A lower bound from an effective Hamiltonian: 3 electrons in 4 orbitals of SiAs at 1.93 Å

SiAs, with its nuclei 1.93 Å apart along z. We keep 3 electrons in 4 localized ROHF/def2-TZVP orbitals of the doublet, and freeze the other 44. Filled in the mean field: 1 = σ(Si–As). Half filled: 2 = π(Si–As). Empty: 3 = π*(Si–As), 4 = σ*(Si–As).
H = Σ h_pq E_pq + ½ Σ (pq|rs) (E_pq E_rs − δ_qr E_ps), where E_pq = a†_p↑ a_q↑ + a†_p↓ a_q↓. It is defined by these rounded integrals, in millihartree, with h_pq = h_qp and (pq|rs) = (qp|rs) = (rs|pq). Any others are small, and are set to zero.
h11 = −1649, h22 = −1101, h33 = −811, h44 = −670, h14 = 28, h23 = 5
(11|11) = 563, (11|22) = 386, (11|33) = 326, (11|44) = 399, (22|22) = 352, (22|33) = 297, (22|44) = 314, (33|33) = 321, (33|44) = 300, (44|44) = 340
(12|12) = 56, (13|13) = 11, (14|14) = 62, (23|23) = 63, (24|24) = 17, (34|34) = 21
(11|14) = −10, (11|23) = −1, (22|14) = −21, (22|23) = −25, (33|14) = 19, (33|23) = 27, (44|14) = 2, (44|23) = 5
(12|13) = 3, (12|24) = −4, (12|34) = 27, (13|24) = 13, (13|34) = 6, (14|23) = 47, (24|34) = 3

The aim is a lower bound on the lowest doublet level of one symmetry from a small matrix. The search is for the few configurations that have to be treated exactly. The exact low levels and their states were computed first, by diagonalization. No proof relies on them, but they were used to pose the problem, and help to choose the symmetry, where to start, which bounds to try or keep and when to stop. A ket such as |uu0d⟩ is the normalized, spin-adapted configuration with those occupations n1, n2, …, where u and d are single electrons that raise and lower the running spin by ½ (Condon–Shortley phases, creators in orbital order). Numbers are shown rounded, so 0.00 need not be exactly zero, and bounds are rounded outwards. Any number whose inputs aren't all shown comes from unrounded values, and a list of the lowest or largest may stop within a tie.

Setting up
Every term of H conserves the parity of n2 + n3. E₁ ≤ E₂ ≤ … are the levels of H on the 10 doublet configurations of 3 electrons with n2 + n3 odd.
Measure energies from ⟨2u00|H|2u00⟩ = 2h11 + h22 + (11|11) + 2(11|22) − (12|12) = −2·1649 − 1101 + 563 + 2·386 − 56 = −3120. The mean field of |2u00⟩, F_pq = h_pq + Σ_r n_r [(pq|rr) − ½(pr|rq)], has F11 = −728, F22 = −209, F33 = 95.5, F44 = 371.5 and F23 = −12.5, with the rest at most 1 in size.
The lowest diagonal energies:
  |2u00⟩ at 0
  ⟨20u0|H|20u0⟩ = F33 − F22 + ½(22|22) − (22|33) + ½(23|23) = 95.5 + 209 + ½·352 − 297 + ½·63 = 215 (π → π*)
  ⟨uu0d|H|uu0d⟩ = F44 − F11 − (11|44) − ½(12|12) + 1.5(14|14) + (24|24) = 371.5 + 728 − 399 − ½·56 + 1.5·62 + 17 = 782.5 (σ → σ*)
  |ud0u⟩ at 815.5, |u0du⟩ at 984.5, |02u0⟩ at 990

Round 1
Gershgorin's theorem, with positive weights w, comes from a square (w_g c_f ± w_f c_g)² in the amplitudes of each two coupled configurations. Outside a chosen model space, it puts H above the diagonal matrix G_f = H_ff − R_f/w_f, with R_f = Σ |H_fg| w_g over the others outside. If the model space has m configurations, then by min-max level m + 1 is at least the lowest row G_f.
Take |2u00⟩ as the model space. To reach a target t, start at w = 1 and keep raising each weight to the first whole number above R_f/(H_ff − t).
Take the target t = 0.9 H_ff − 110, the best for the fold below of ten that were tried, each raised by bisection as far as limited weights allow. One row falls short, needing 247/131.5 = 1.9 for |20u0⟩. The weights settle at 13 for |20u0⟩; 8 for |uu0d⟩; 7 for |u0ud⟩ and |00u2⟩; 6 for |02u0⟩; 5 for |ud0u⟩ and |u0du⟩; 3 for |0u20⟩ and |0u02⟩. For example:
  |20u0⟩: 215 − (57.6·8 to |uu0d⟩ + 62·7 to |00u2⟩ + 775 to 5 others)/13 = 87
Let i and j run over a model space, and on the span of the other configurations let H be at least a diagonal matrix with entries b_f > e. Completing the square in their amplitudes folds them into the effective Hamiltonian M_ij = H_ij − Σ_f H_if H_fj/(b_f − e) (Löwdin's partitioning). As H − e has no more negative eigenvalues than M − e, and M falls as e rises, level k is at least the lesser of e and M's k-th eigenvalue.
Fold into |2u00⟩, with b_f = 0.9 H_ff − 110 and e = −7.2. This e is a round value near the best one, which was found numerically. The largest terms:
  |u0ud⟩: coupling −58; H_ff = 1045.5, b_f − e = 838
  |u0du⟩: coupling −15; H_ff = 984.5, b_f − e = 783
  |0u20⟩: coupling 11; H_ff = 1249, b_f − e = 1021
  |0u02⟩: coupling 62; H_ff = 1630, b_f − e = 1364
Then:
  M11 = 0 − 58²/838 − 62²/1364 − 15²/783 − … = −7.225
So E₁ ≥ −7.23.
A configuration with the coupling v to M's eigenvector costs the bound v²/(b_f − e), against a second-order estimate of v²/(H_ff − e). Moving it into the model space should save about the difference, but moving in a low configuration may instead raise every b_f.
Candidates:
  |20u0⟩: H_ff = 215, v = 0, cost 0, estimate 0
  |uu0d⟩: H_ff = 782.5, v = 3.7, cost 0.022, estimate 0.017
  |u0ud⟩: H_ff = 1045.5, v = −57.6, cost 4.0, estimate 3.15
  |0u02⟩: H_ff = 1630, v = 62, cost 2.8, estimate 2.3
Moving in each one, with a new scan of the targets for each, but keeping equal weights where they do nearly as well:
  |20u0⟩, with equal weights: E₁ ≥ −6.72
  |uu0d⟩, with equal weights: E₁ ≥ −6.85
  |u0ud⟩, with t = 140: E₁ ≥ −6.01
  |0u02⟩, with t = 0.9 H_ff − 110: E₁ ≥ −6.56

Round 2
Take |2u00⟩ and |u0ud⟩ as the model space.
Take the target t = 140. One row falls short, needing 201/75 = 2.7 for |20u0⟩. The weights settle at 3 for |20u0⟩; 1 elsewhere. For example:
  |20u0⟩: 215 − (62 to |00u2⟩ + 58 to |uu0d⟩ + 82 to 4 others)/3 = 148
Fold into |2u00⟩ and |u0ud⟩, with b_f = G_f and e = −6.01. The largest terms:
  |20u0⟩: couplings 0, −45; H_ff = 215, b_f − e = 154
  |u0du⟩: couplings −15, 36; H_ff = 984.5, b_f − e = 830
  |0u20⟩: couplings 11, 33; H_ff = 1249, b_f − e = 1203
  |0u02⟩: couplings 62, −24; H_ff = 1630, b_f − e = 1528
  |00u2⟩: couplings 0, −53; H_ff = 1888, b_f − e = 1553
Then:
  M11 = 0 − 62²/1528 − 15²/830 − 11²/1203 − … = −2.94
  M22 = 1045.50 − 45²/154 − 53²/1553 − 36²/830 − … = 1027.40
  M12 = −57.56 + 62·24/1528 + 15·36/830 − 11·33/1203 + … = −56.29
M's lower triangle:
  |2u00⟩: −2.94
  |u0ud⟩: −56.29, 1027.398
Its eigenvalues are −6.01 and 1030.46. So E₁ ≥ −6.01.
The eigenvector for E₁ is (1.00, 0.05). Candidates:
  |20u0⟩: H_ff = 215, v = −2.465, cost 0.039, estimate 0.0275
  |uu0d⟩: H_ff = 782.5, v = 4.1, cost 0.034, estimate 0.021
  |u0du⟩: H_ff = 984.5, v = −13, cost 0.20, estimate 0.17
  |0u02⟩: H_ff = 1630, v = 60.6, cost 2.4, estimate 2.2
Moving in each one, with a new scan of the targets for each, but keeping equal weights where they do nearly as well:
  |20u0⟩, with equal weights: E₁ ≥ −5.97
  |uu0d⟩, with equal weights: E₁ ≥ −5.99
  |u0du⟩, with t = 150: E₁ ≥ −5.85
  |0u02⟩, with t = 140: E₁ ≥ −5.78

Round 3
Take |2u00⟩, |u0ud⟩ and |0u02⟩ as the model space.
Take the target t = 140. One row falls short, needing 201/75 = 2.7 for |20u0⟩. The weights settle at 3 for |20u0⟩; 1 elsewhere. For example:
  |20u0⟩: 215 − (62 to |00u2⟩ + 58 to |uu0d⟩ + 82 to 4 others)/3 = 148
Fold into |2u00⟩, |u0ud⟩ and |0u02⟩, with b_f = G_f and e = −5.78. The largest terms:
  |20u0⟩: couplings 0, −45, 0; H_ff = 215, b_f − e = 154
  |uu0d⟩: couplings 3.7, 7.5, −16; H_ff = 782.5, b_f − e = 509
  |u0du⟩: couplings −15, 36, −52; H_ff = 984.5, b_f − e = 882
  |0u20⟩: couplings 11, 33, 21; H_ff = 1249, b_f − e = 1223
  |00u2⟩: couplings 0, −53, 12; H_ff = 1888, b_f − e = 1565
Then:
  M11 = 0 − 15²/882 − 11²/1223 − 3.7²/509 − … = −0.41
  M22 = 1045.50 − 45²/154 − 53²/1565 − 36²/882 − … = 1027.89
  M33 = 1630 − 52²/882 − 16²/509 − 21²/1223 − … = 1625.91
  M23 = −24.49 + 36·52/882 − 33·21/1223 + 53·12/1565 + … = −22.31
  M13 = 62 − 15·52/882 − 11·21/1223 + 3.7·16/509 + … = 61.01
M's lower triangle:
  |2u00⟩: −0.406
  |u0ud⟩: −57.31, 1027.89
  |0u02⟩: 61.01, −22.31, 1625.914
Its eigenvalues are −5.77, 1029.98 and 1629.20. So E₁ ≥ −5.78.

A trial state for E₁
Let ψ be the normalized lowest state in a trial space of selected configurations, with the mean μ (an upper bound), the residual r = (H − μ)ψ and the variance σ² = |r|². Select |2u00⟩, |u0ud⟩ and |0u02⟩. Then μ = −5.4 and σ² = 322. Here ψ = 1.00|2u00⟩ + 0.05|u0ud⟩ − 0.04|0u02⟩.
The largest |r| are 12 on |0u20⟩, 11 on |u0du⟩ and 4.7 on |uu0d⟩. Add all above 3, which takes the trial space from three to eight configurations. Then μ = −5.69 and σ² = 10.5.

Result
So E₁ lies in [−5.78, −5.69], a window of 0.09. Diagonalization gives E₁ = −5.7153 and E₂ = 201 (computed).

A second case: 3 electrons in 4 orbitals of SiAs at 2.19 Å

SiAs, with its nuclei 2.19 Å apart along z. We keep 3 electrons in 4 localized ROHF/def2-TZVP orbitals of the doublet, and freeze the other 44. Filled in the mean field: 1 = σ(Si–As). Half filled: 2 = π(Si–As). Empty: 3 = π*(Si–As), 4 = σ*(Si–As).
Now H has these integrals:
h11 = −1448, h22 = −1015, h33 = −789, h44 = −716, h14 = 34, h23 = 5
(11|11) = 513, (11|22) = 353, (11|33) = 309, (11|44) = 384, (22|22) = 337, (22|33) = 274, (22|44) = 299, (33|33) = 322, (33|44) = 293, (44|44) = 338
(12|12) = 42, (13|13) = 10, (14|14) = 71, (23|23) = 60, (24|24) = 15, (34|34) = 19
(11|14) = −7, (22|14) = −30, (22|23) = −35, (33|14) = 30, (33|23) = 35, (44|14) = 3, (44|23) = 4
(12|13) = 5, (12|24) = −7, (12|34) = 22, (13|24) = 11, (13|34) = 8, (14|23) = 49, (24|34) = 1

The aim is a lower bound on the lowest doublet level of one symmetry from a small matrix. The search is for the few configurations that have to be treated exactly. Again the exact levels and states were used to pose the problem, and help to choose the symmetry, where to start, which bounds to try or keep and when to stop.

Setting up
Every term of H conserves the parity of n2 + n3. E₁ ≤ E₂ ≤ … are the levels of H on the 10 doublet configurations of 3 electrons with n2 + n3 odd.
Measure energies from ⟨2u00|H|2u00⟩ = 2h11 + h22 + (11|11) + 2(11|22) − (12|12) = −2·1448 − 1015 + 513 + 2·353 − 42 = −2734. The mean field of |2u00⟩ has F11 = −603, F22 = −182.5, F33 = 63, F44 = 272.5 and F23 = −17.5, with the rest at most 0.5 in size.
The lowest diagonal energies:
  |2u00⟩ at 0
  ⟨20u0|H|20u0⟩ = F33 − F22 + ½(22|22) − (22|33) + ½(23|23) = 63 + 182.5 + ½·337 − 274 + ½·60 = 170 (π → π*)
  ⟨ud0u|H|ud0u⟩ = F44 − F11 − (11|44) + 1.5(12|12) + ½(14|14) = 272.5 + 603 − 384 + 1.5·42 + ½·71 = 590 (σ → σ*)
  |uu0d⟩ at 592

Round 1
Take |2u00⟩ as the model space.
Take the target t = 0.9 H_ff − 160, the best for the fold below of ten that were tried, each raised by bisection as far as limited weights allow. Three rows fall short, needing 280/177 = 1.6 for |20u0⟩, 261/240 = 1.1 for |u0ud⟩ and 313/302 = 1.0 for |00u2⟩. The weights settle at 11 for |20u0⟩; 8 for |u0ud⟩ and |00u2⟩; 7 for |uu0d⟩; 6 for |u0du⟩; 5 for |ud0u⟩; 4 for |02u0⟩; 3 for |0u02⟩; 2 for |0u20⟩. For example:
  |20u0⟩: 170 − (71·8 to |00u2⟩ + 70·8 to |u0ud⟩ + 790 to 5 others)/11 = −4
Fold into |2u00⟩, with b_f = 0.9 H_ff − 160 and e = −12.7. This e is a round value near the best one, which was found numerically. The largest terms:
  |ud0u⟩: coupling −7.8; H_ff = 590, b_f − e = 384
  |u0ud⟩: coupling −60; H_ff = 802, b_f − e = 574.5
  |u0du⟩: coupling −19; H_ff = 732, b_f − e = 511.5
  |0u02⟩: coupling 71; H_ff = 1208, b_f − e = 940
Then:
  M11 = 0 − 60²/574.5 − 71²/940 − 19²/511.5 − … = −12.73
So E₁ ≥ −12.73.
Candidates:
  |20u0⟩: H_ff = 170, v = 0, cost 0, estimate 0
  |uu0d⟩: H_ff = 592, v = 3.67, cost 0.035, estimate 0.022
  |u0ud⟩: H_ff = 802, v = −60, cost 6.3, estimate 4.4
  |0u02⟩: H_ff = 1208, v = 71, cost 5.4, estimate 4.1
Moving in each one, with a new scan of the targets for each, but keeping equal weights where they do nearly as well:
  |20u0⟩, with equal weights: E₁ ≥ −11.67
  |uu0d⟩, with t = 0.9 H_ff − 130: E₁ ≥ −12.25
  |u0ud⟩, with t = 90: E₁ ≥ −9.77
  |0u02⟩, with t = 0.9 H_ff − 150: E₁ ≥ −10.82

Round 2
Take |2u00⟩ and |u0ud⟩ as the model space.
Take the target t = 90. One row falls short, needing 211/80 = 2.6 for |20u0⟩. The weights settle at 3 for |20u0⟩; 1 elsewhere. For example:
  |20u0⟩: 170 − (71 to |00u2⟩ + 60 to |uu0d⟩ + 80 to 4 others)/3 = 100
Fold into |2u00⟩ and |u0ud⟩, with b_f = G_f and e = −9.77. The largest terms:
  |20u0⟩: couplings 0, −70; H_ff = 170, b_f − e = 110
  |u0du⟩: couplings −19, 45; H_ff = 732, b_f − e = 532
  |0u20⟩: couplings 10, 27; H_ff = 951, b_f − e = 905
  |0u02⟩: couplings 71, −33; H_ff = 1208, b_f − e = 1118
  |00u2⟩: couplings 0, −72; H_ff = 1418, b_f − e = 1045
Then:
  M11 = 0 − 71²/1118 − 19²/532 − 7.8²/456 − … = −5.53
  M22 = 802 − 70²/110 − 72²/1045 − 45²/532 − … = 746.74
  M12 = −60.01 + 71·33/1118 + 19·45/532 − 10·27/905 + … = −56.59
M's lower triangle:
  |2u00⟩: −5.53
  |u0ud⟩: −56.59, 746.74
Its eigenvalues are −9.76 and 750.97. So E₁ ≥ −9.77.
The eigenvector for E₁ is (1.00, 0.07). Candidates:
  |20u0⟩: H_ff = 170, v = −5.2, cost 0.25, estimate 0.15
  |uu0d⟩: H_ff = 592, v = 4.0, cost 0.056, estimate 0.027
  |u0du⟩: H_ff = 732, v = −15.7, cost 0.46, estimate 0.33
  |0u02⟩: H_ff = 1208, v = 68, cost 4.2, estimate 3.8
Moving in each one, with a new scan of the targets for each, but keeping equal weights where they do nearly as well:
  |20u0⟩, with equal weights: E₁ ≥ −9.56
  |uu0d⟩, with t = 110: E₁ ≥ −9.61
  |u0du⟩, with t = 100: E₁ ≥ −9.37
  |0u02⟩, with t = 90: E₁ ≥ −9.25

Round 3
Take |2u00⟩, |u0ud⟩ and |0u02⟩ as the model space.
Take the target t = 90. One row falls short, needing 211/80 = 2.6 for |20u0⟩. The weights settle at 3 for |20u0⟩; 1 elsewhere. For example:
  |20u0⟩: 170 − (71 to |00u2⟩ + 60 to |uu0d⟩ + 80 to 4 others)/3 = 100
Fold into |2u00⟩, |u0ud⟩ and |0u02⟩, with b_f = G_f and e = −9.25. The largest terms:
  |20u0⟩: couplings 0, −70, 0; H_ff = 170, b_f − e = 109
  |uu0d⟩: couplings 3.7, 4.5, −17; H_ff = 592, b_f − e = 302
  |u0du⟩: couplings −19, 45, −50; H_ff = 732, b_f − e = 582
  |0u20⟩: couplings 10, 27, 19; H_ff = 951, b_f − e = 924
  |00u2⟩: couplings 0, −72, 12; H_ff = 1418, b_f − e = 1056
Then:
  M11 = 0 − 19²/582 − 7.8²/455 − 10²/924 − … = −0.96
  M22 = 802 − 70²/109 − 72²/1056 − 45²/582 − … = 747.90
  M33 = 1208 − 50²/582 − 17²/302 − 19²/924 − … = 1202.17
  M23 = −33.07 + 45·50/582 + 72·12/1056 − 27·19/924 + … = −28.65
  M13 = 71 − 19·50/582 + 3.7·17/302 − 10·19/924 + … = 69.35
M's lower triangle:
  |2u00⟩: −0.96
  |u0ud⟩: −58.82, 747.904
  |0u02⟩: 69.35, −28.65, 1202.166
Its eigenvalues are −9.25, 749.98 and 1208.38. So E₁ ≥ −9.25.

A trial state for E₁
Select |2u00⟩, |u0ud⟩ and |0u02⟩. Then μ = −8.3 and σ² = 448. Here ψ = 1.00|2u00⟩ + 0.07|u0ud⟩ − 0.06|0u02⟩.
The largest |r| are 13 on |u0du⟩, 11 on |0u20⟩ and 7.8 on |ud0u⟩. A cut on |r| at 3 was tried but passed over, for making a trial state all but exact. Add all above 5, and then any whose new residuals are above it, which takes the trial space from three to nine configurations. Then μ = −8.97 and σ² = 7.19.

Result
So E₁ lies in [−9.25, −8.9], a window of 0.35. Diagonalization gives E₁ = −8.9817 and E₂ = 148 (computed).